Pairing of 7 active protons in the orbits above ⁷⁸Ni: quasi-spin bounds

Above a frozen core, the model keeps four levels (f5/2, p3/2, p1/2, g9/2) at ε = 0, 1.1, 2.5, 4 MeV, with room for 3, 2, 1, 5 time-reversed pairs. Of the 7 protons, one in g9/2 stays unpaired (seniority 1), and its fixed energy 4 is left out. With p_j pairs in level j, and S₊ = Σ S_j₊ creating a pair in any state,
H = 2.2 p₂ + 5 p₃ + 8 p₄ − G S₊S₋, G = 2 MeV.
Bound the lowest energy E in this sector.

Bounds are rounded outwards (lower ones down, upper ones up), and the terms that go into them to the safe side. Gaps come from the printed numbers, unless stated otherwise.

Blocking leaves Ω = 3, 2, 1, 4 places for 3 pairs. The levels are quasi-spins 3/2, 1, 1/2, 2, with S_j₊S_j₋ = p_j(Ω_j − p_j + 1). The Fermi sea p = (3, 0, 0, 0) gives E ≤ 0 − 2·(3·1) = −6. The total quasi-spin is ≤ 5, so its Casimir gives S₊S₋ ≤ 3·8 = 24 and E ≥ 0 − 2·24 = −48. The state φ that attains 24 fills each level to 3/10, and has energy (3/10)·41.4 − 48 ≤ −35.5.

Cauchy–Schwarz. With weights w = 0.32, 0.23, 0.1, 0.35 of sum 1, S₊S₋ ≤ Σ S_j₊S_j₋/w_j, so H ≥ Σ f_j(p_j) with convex f_j:
f₁ = −(2/0.32) p(4 − p), increments −18.8, −6.3, 6.3
f₂ = 2.2 p − (2/0.23) p(3 − p), increments −15.2, 2.2
f₃ = 5 p − (2/0.1) p(2 − p), increments −15.0
f₄ = 8 p − (2/0.35) p(5 − p), increments −14.9, −3.4, 8.0, 19.4
The 3 smallest increments end at −15.0 (next: −14.9) and give p = (1, 1, 1, 0), so E ≥ −18.75 − 15.2 − 15 + 0 ≥ −49.0.

Pair vibrations (RPA). Close the lowest level, with three pairs and energy 0. Let b = S_j₋/√Ω_j above and S_j₊/√Ω_j below. Then b†b is at most the number of excitations and [b, b†] ≤ 1, so Bogoliubov's sum of squares for true bosons, if stable, still bounds H from below. Give the bosons the coupling 0.18, and bound the other 1.82 of G by the Casimir. The modes solve
3/z + 2/(2.2 − z) + 1/(5 − z) + 4/(8 − z) = 1/0.18.
At z = 0.96 the left side is at most 3.125 + 1.613 + 0.248 + 0.569 < 1/0.18, so this chemical potential is stable, and the root below that is ≤ 0.96. Its shift from the closed level gives the zero-point energy, so E ≥ 0 − (0.96 − 0) − 1.82·24 ≥ −44.7.

Two-level pieces. Write H as a sum of three pieces, each with one step of the spectrum and a share of G, so that E is at least the sum of their minima. With q pairs above level k, a piece is tridiagonal in q, for two quasi-spins that Perron–Frobenius makes maximal.
k | piece | quasi-spins | q | lowest ≥
1 | 2.2 q − 0.56 S₊S₋ | 3/2, 7/2 | 0 to 3 | −9.274
2 | 2.8 q − 0.72 S₊S₋ | 5/2, 5/2 | 0 to 3 | −13.710
3 | 3 q − 0.72 S₊S₋ | 3, 2 | 0 to 3 | −14.344
Piece 1 has diagonal (−1.68, −3.96, −4, −1.8) and off-diagonal −0.56·(√21, √48, √45). Shifted by 9.274, its pivots are 7.59, 4.45, 1.89, 0.0030 > 0.
Piece 2 has diagonal (−6.48, −6.56, −3.76, 1.92) and off-diagonal −0.72·(√45, 8, √45). Shifted by 13.710, its pivots are 7.23, 3.92, 1.49, 0.013 > 0.
Piece 3 has diagonal (−8.64, −7.08, −2.64, 4.68) and off-diagonal −0.72·(√48, √60, 6). Shifted by 14.344, its pivots are 5.70, 2.90, 0.984, 0.065 > 0.
Summing all three, E ≥ −37.328.

Barta. No off-diagonal element of H is positive, so E is at least the least local energy Hψ/ψ of any ψ > 0. With the amplitude Π x_j^p_j on each placement of the 3 pairs, Hψ/ψ = Σ 2ε_j p_j − G[3 + (Σ p_j/x_j)(Σ (Ω_j − p_j) x_j)]. For x = 1, 0.8804, 0.7663, 0.6726, the five lowest of the 15 fillings p and the highest are
(0, 2, 1, 0): 9.4 − 2·(3 + 3.57667·5.6904) ≥ −37.306
(1, 2, 0, 0): 4.4 − 2·(3 + 3.2717·5.4567) ≥ −37.306
(0, 0, 0, 3): 24 − 2·(3 + 4.46031·6.1997) ≥ −37.306
(3, 0, 0, 0): 0 − 2·(3 + 3·5.2175) ≥ −37.305
(2, 1, 0, 0): 2.2 − 2·(3 + 3.13585·5.3371) ≥ −37.273
(2, 0, 0, 1): 8 − 2·(3 + 3.48677·5.5449) ≥ −36.668
So E ≥ −37.306.

The projected BCS state (S₁₊ + 0.89 S₂₊ + 0.77 S₃₊ + 0.67 S₄₊)³|blocked⟩/3! has a squared norm of about 39.2, the t³ coefficient of (1 + t)³ (1 + 0.7921 t)² (1 + 0.5929 t) (1 + 0.4489 t)⁴. It has ⟨p⟩ ≈ 1.20, 0.676, 0.270, 0.856 and, from unrounded values, Σ 2ε_j⟨p_j⟩ ≤ 9.6882 and ⟨S₊S₋⟩ ≥ 23.32413, so E ≤ 9.6882 − 2·23.32413 ≤ −36.960. Barta's least and greatest local energies Hψ/ψ for a converged ψ > 0 (15 components, 10 ms) give −36.961 ≤ E ≤ −36.960, with ⟨p⟩ ≈ 1.20, 0.675, 0.270, 0.855. That upper bound is a gain of 30.96 MeV on the sea, which this projected state matches to these digits.

The column G = 2 gives the gap from each lower bound above to −36.960, as a share of that gain. The other two use their own gains, and retuned, unrounded bounds.
method | G = 0.5 | G = 2 | G = 8 | time
Casimir | 249% | 36% | 7.7% | <1 ms
Cauchy–Schwarz | 53% | 39% | 31% | 30 ms
bosons | 124% | 25% | 5.6% | 40 ms
two-level pieces | 33% | 1.2% | 0.059% | 20 ms
Barta | 22% | 1.1% | 0.060% | 10 ms